Confining the equilibrium size of ¹A₁′ in two electrons on seven charges 1/2 (pentagonal bipyramid)

Two electrons move in the continuum around fixed point charges: X(1) and X(2) are the poles of a pentagonal bipyramid with every edge R, and X(3), X(4), X(5), X(6) and X(7) go round its equator. In atomic units Ĥ = h₁ + h₂ + 1/r₁₂ + C/R, with h = −∇²/2 − (1/2)/r_X(1) − (1/2)/r_X(2) − (1/2)/r_X(3) − (1/2)/r_X(4) − (1/2)/r_X(5) − (1/2)/r_X(6) − (1/2)/r_X(7). Here C/R is the centres' exact repulsion, so C is 15·(1/4)/1 + (1/4)/1.051 + 5·(1/4)/1.618 ≈ 4.760. The point group is D5h, with X(1) at (0, 0, 0.53)R and X(3) at (0.85, 0, 0)R and the others placed by symmetry. E(R) is the lowest level in ¹A₁′ (totally symmetric). Where is its minimum, with the shape held fixed?

Bounds are rounded outwards (lower ones down, upper ones up), C is rounded down in the bound for small R, and each chord's constant term comes from its rounded slope. Gaps and percentages come from the printed numbers, and the gaps are rounded up.

At each size, h is replaced by certified lower bounds on its levels, and 1/r₁₂ by the smaller (Q r₁₂ Q)⁻¹ on a set Q of orbital pairs. That is Bazley's lower bound on E, and it also gives a ρ below the next level. A normalized ψ of K correlated Gaussians gives the upper bound λ, with residual r = (Ĥ − λ)ψ. For a shift c that makes Ĥ + c positive, (Ĥ − E)(Ĥ − ρ)/(Ĥ + c) ≥ 0. This weighted form of Temple's inequality puts E within the gap μ(ρ + c)/(ρ − λ) of λ, for a certified μ ≥ ⟨r|(Ĥ + c)⁻¹|r⟩, rounded up far enough to cover the rounding of λ. An uncertified scan with a small basis locates the well and guides the choice of sizes. At R = 2.9, where ρ = −0.059 and c = 1.469:

K | λ | weighted gap
8 | −0.46058 | 0.00197·1.41/0.40158 ≤ 0.00692
16 | −0.46118 | 0.000537·1.41/0.40218 ≤ 0.00189
32 | −0.461370 | 5.64×10⁻⁵·1.41/0.402370 ≤ 0.000198
64 | −0.4613886 | 6.75×10⁻⁶·1.41/0.4023886 ≤ 0.0000237

The well's lowest upper bound is U = −0.4613886, at R = 2.9. Other sizes, each with its own c, can do with fewer Gaussians where they lie well above that:

R | Bazley | ρ | K | λ | weighted gap | best lower bound L | seconds
1.9 | −0.4091 | 0.281 | 8 | −0.38741 | 0.00193·2.476/0.66841 ≤ 0.00715 | −0.39456 | 8.2
2.71 | −0.4703 | −0.023 | 64 | −0.4600851 | 6.20×10⁻⁶·1.511/0.4370851 ≤ 0.0000215 | −0.4601066 | 46
2.855 | −0.4704 | −0.049 | 64 | −0.4613457 | 6.80×10⁻⁶·1.434/0.4123457 ≤ 0.0000237 | −0.4613694 | 48
2.9 | −0.4702 | −0.059 | 64 | −0.4613886 | 6.75×10⁻⁶·1.41/0.4023886 ≤ 0.0000237 | −0.4614123 | 54
2.925 | −0.4701 | −0.065 | 64 | −0.4613498 | 7.88×10⁻⁶·1.398/0.3963498 ≤ 0.0000278 | −0.4613776 | 47
3.05 | −0.4685 | −0.092 | 64 | −0.4605661 | 6.50×10⁻⁶·1.338/0.3685661 ≤ 0.0000236 | −0.4605897 | 55
4 | −0.4405 | −0.169 | 16 | −0.43680 | 0.000450·1.111/0.26780 ≤ 0.00187 | −0.43867 | 16
8.5 | −0.3141 | −0.271 | 8 | −0.3114 | 0.00316·1.159/0.0404 ≤ 0.0907 | −0.3141 | 18
18 | −0.2845 | −0.285 | 8 | −0.263 | no bound | −0.2845 | 18

Scaling lengths by R turns R²Ĥ into a kinetic energy plus R times a fixed potential, so R²E is concave and lies above its chords. Between sizes a and b, R²(E − U) is therefore at least its own chord less |U|(R − a)(b − R). Give each size with L > U the reach w = R√((L − U)/|U|), rounded down. By Cauchy–Schwarz, E stays above U between two sizes whose reaches add up to more than the step between them:

R | L − U | w | w + next w, against the step
1.9 | 0.0668286 | 0.723 | 0.865 > 0.81
2.71 | 0.0012820 | 0.142 | 0.1604 > 0.145
2.855 | 0.0000192 | 0.0184 | —
2.9 | −0.0000237 | no reach | —
2.925 | 0.0000110 | 0.0142 | 0.1402 > 0.125
3.05 | 0.0007989 | 0.126 | 1.013 > 0.95
4 | 0.0227186 | 0.887 | 5.687 > 4.5
8.5 | 0.1472886 | 4.8 | 15.9 > 9.5
18 | 0.1768886 | 11.1 | —

For small R, uniting the centres and dropping the electrons' repulsion (1s², charge 7/2) gives E ≥ −12.25 + 4.7603/R, which is at least 3.61 up to R = 0.3. Its reach there is 0.891, and 1.614 > 1.6 joins it to R = 1.9. Over R ≤ 18, then, E is lowest between R = 2.855 and 2.925 (±1.2%), which proves a local minimum. The chords there, rounded down to R²E ≥ 3.8427982 − 2.6631985R and 3.8794919 − 2.6758515R, keep E above −0.461424 and −0.461413, so that minimum is in [−0.461424, −0.4613886]. Reaching R = 18 from there costs at least 0.1768886. The minimum is between 0.2113886 and 0.211424 below separated centres with one 1s electron on a charge 1/2 and one 1s electron on another charge 1/2 (−1/8 − 1/8 = −0.25), a depth known to ±0.0084%. Other ways of breaking up, or of changing shape, may lie lower. Bazley's bounds alone first exceed U at R = 1.9 and 4, going outwards.